Classical Heisenberg spins on the chain of face-sharing octahedra, with J₁ and J₁′

The infinite chain of face-sharing octahedra has sites (0,1,0), (1,2,0), (1,0,1), (0,2,1), (0,0,2), (1,1,2), repeated with period (2,0,0), with metric R² = 2x² + y² + yz + z². Each site has a classical unit vector S in three dimensions, and H = Σ J Sᵢ·Sⱼ, counting each pair once, with couplings labelled by symmetry class.

class | R² | example | pairs per site
1 | 3 | (0,1,0) to (1,0,1) | 2
1′ | 3 | (0,1,0) to (0,0,2) | 1

Bound the ground-state energy per site, E₀, for (J₁, J₁′) = (−3, 2), (2, 1), (5, 2) and (−12, 7).

The Luttinger–Tisza method relaxes |S| = 1 on every site to ⟨|S|²⟩ = 1 on average. The energy is then a quadratic form in Fourier modes, so E₀ ≥ min λ(k), where λ is the lowest eigenvalue of Λ = ½ Σ J e^(ik·r), summed over the separations r from one sublattice to another. Here k·r = ux, and the sublattices are those of (0,1,0), (1,0,1), (0,0,2), (1,2,0), (0,2,1) and (1,1,2). The nonzero upper entries are
Λ₁₂ = Λ₁₄ = Λ₂₃ = Λ₃₆ = Λ₄₅ = Λ₅₆ = J₁ cos u
Λ₁₃ = Λ₁₅ = Λ₂₄ = Λ₂₆ = Λ₃₅ = Λ₄₆ = (1/2)J₁′

Symmetric points of the zone, with some exact eigenvalues, are:
k₁ = 0°: (−2J₁ − J₁′)/2 (×2), J₁′ − 2J₁, (2J₁ − J₁′)/2 (×2), 2J₁ + J₁′
k₂ = 90°: −J₁′/2 (×4), J₁′ (×2)

For (−3, 2), in terms of each class's mean C = ⟨Sᵢ·Sⱼ⟩, the energy per site is E = −6C₁ + 2C₁′ ≥ −8. A squared sum of the spins a, b, c, … of a cluster is never negative, and averaging it over the cluster's symmetry images constrains these means. Brackets give the classes of its pairs.
On the tetrahedron a (0,1,0), b (1,2,0), c (1,0,1), d (0,0,2) [ab, ac, cd in class 1; ad, bc in 1′; bd in a further class 2, with R² = 6], ⟨|2a − b − 2c + d|²⟩ = 10 − 16C₁ + 8C₁′ − 2C₂, so 5 − 8C₁ + 4C₁′ − C₂ ≥ 0. On the tetrahedron a (0,1,0), b (−1,2,0), c (1,0,1), d (2,0,2) [ab, ac, cd in 1; ad, bc in a further class 4, with R² = 11; bd in a further class 6, with R² = 22], ⟨|2a − b − 2c + d|²⟩ = 10 − 16C₁ + 8C₄ − 2C₆, so 5 − 8C₁ + 4C₄ − C₆ ≥ 0. On the tetrahedron a (0,1,0), b (1,0,1), c (2,2,1), d (0,0,2) [ab, bd in 1; ad in 1′; bc in 2; ac, cd in 4], ⟨|3b + c − 2a − 2d|²⟩ = 18 − 24C₁ + 8C₁′ + 6C₂ − 8C₄, so 9 − 12C₁ + 4C₁′ + 3C₂ − 4C₄ ≥ 0. On the tetrahedron a (0,1,0), b (1,0,1), c (−2,2,1), d (0,0,2) [ab, bd in 1; ad in 1′; ac, cd in 4; bc in 6], ⟨|3b + c − 2a − 2d|²⟩ = 18 − 24C₁ + 8C₁′ − 8C₄ + 6C₆, so 9 − 12C₁ + 4C₁′ − 4C₄ + 3C₆ ≥ 0. Adding these four with weights 6, 3, 2 and 1 cancels C₂, C₄ and C₆ and leaves 72 − 108C₁ + 36C₁′ ≥ 0, or L₁ = 2 − 3C₁ + C₁′ ≥ 0. So E + 4 = 2L₁ ≥ 0.
In floating point, λ = −4, −1 at the symmetric points. The least found is −4, at k₁.
Collinear spins at azimuth k·r + φ on the site at r (one φ for each sublattice), with k = 0°, φ = (0°, 0°, 0°, 0°, 0°, 0°), all at polar angle 90° (as whenever none is given), have C = (1, 1) and E = −4. So E₀ = −4. Relative to the size of the upper bound, the gaps were 100% (bonds) and 0 (squares).

For (2, 1), E = 4C₁ + C₁′ ≥ −5.
On (0,1,0), (1,0,1), (0,0,2) [ab, bc in 1; ac in 1′], ⟨|a + 2b + c|²⟩ = 6 + 8C₁ + 2C₁′, so L₂ = 3 + 4C₁ + C₁′ ≥ 0. So E + 3 = L₂ ≥ 0.
Here λ = −3, −1/2 at the symmetric points. The least found is −3, at k₁.
Collinear spins with k = 0°, φ = (0°, 180°, 0°, 180°, 0°, 180°) have C = (−1, 1) and E = −3. So E₀ = −3. The gaps were 67% (bonds) and 0 (squares). The lower bound used only ⟨|S|²⟩ = 1, so it holds for every mode. The uniform mode has eigenvalue 5, so at magnetization M, E ≥ −3 + 8M², and a field h ≥ 16, which adds −hM, saturates the spins.

For (5, 2), E = 10C₁ + 2C₁′ ≥ −12. Better, E + 8 = 2L₂ + 2(1 + C₁) ≥ 0.
Here λ = −8, −1 at the symmetric points. The least found is −8, at k₁.
Collinear spins with k = 0°, φ = (0°, 180°, 0°, 180°, 0°, 180°) have C = (−1, 1) and E = −8. So E₀ = −8. The gaps were 50% (bonds) and 0 (squares).

For (−12, 7), E = −24C₁ + 7C₁′ ≥ −31. Better, E + 17 = 7L₁ + 3(1 − C₁) ≥ 0.
Here λ = −17, −7/2 at the symmetric points. The least found is −17, at k₁.
Collinear spins with k = 0°, φ = (0°, 0°, 0°, 0°, 0°, 0°) have C = (1, 1) and E = −17. So E₀ = −17. The gaps were 82% (bonds) and 0 (squares).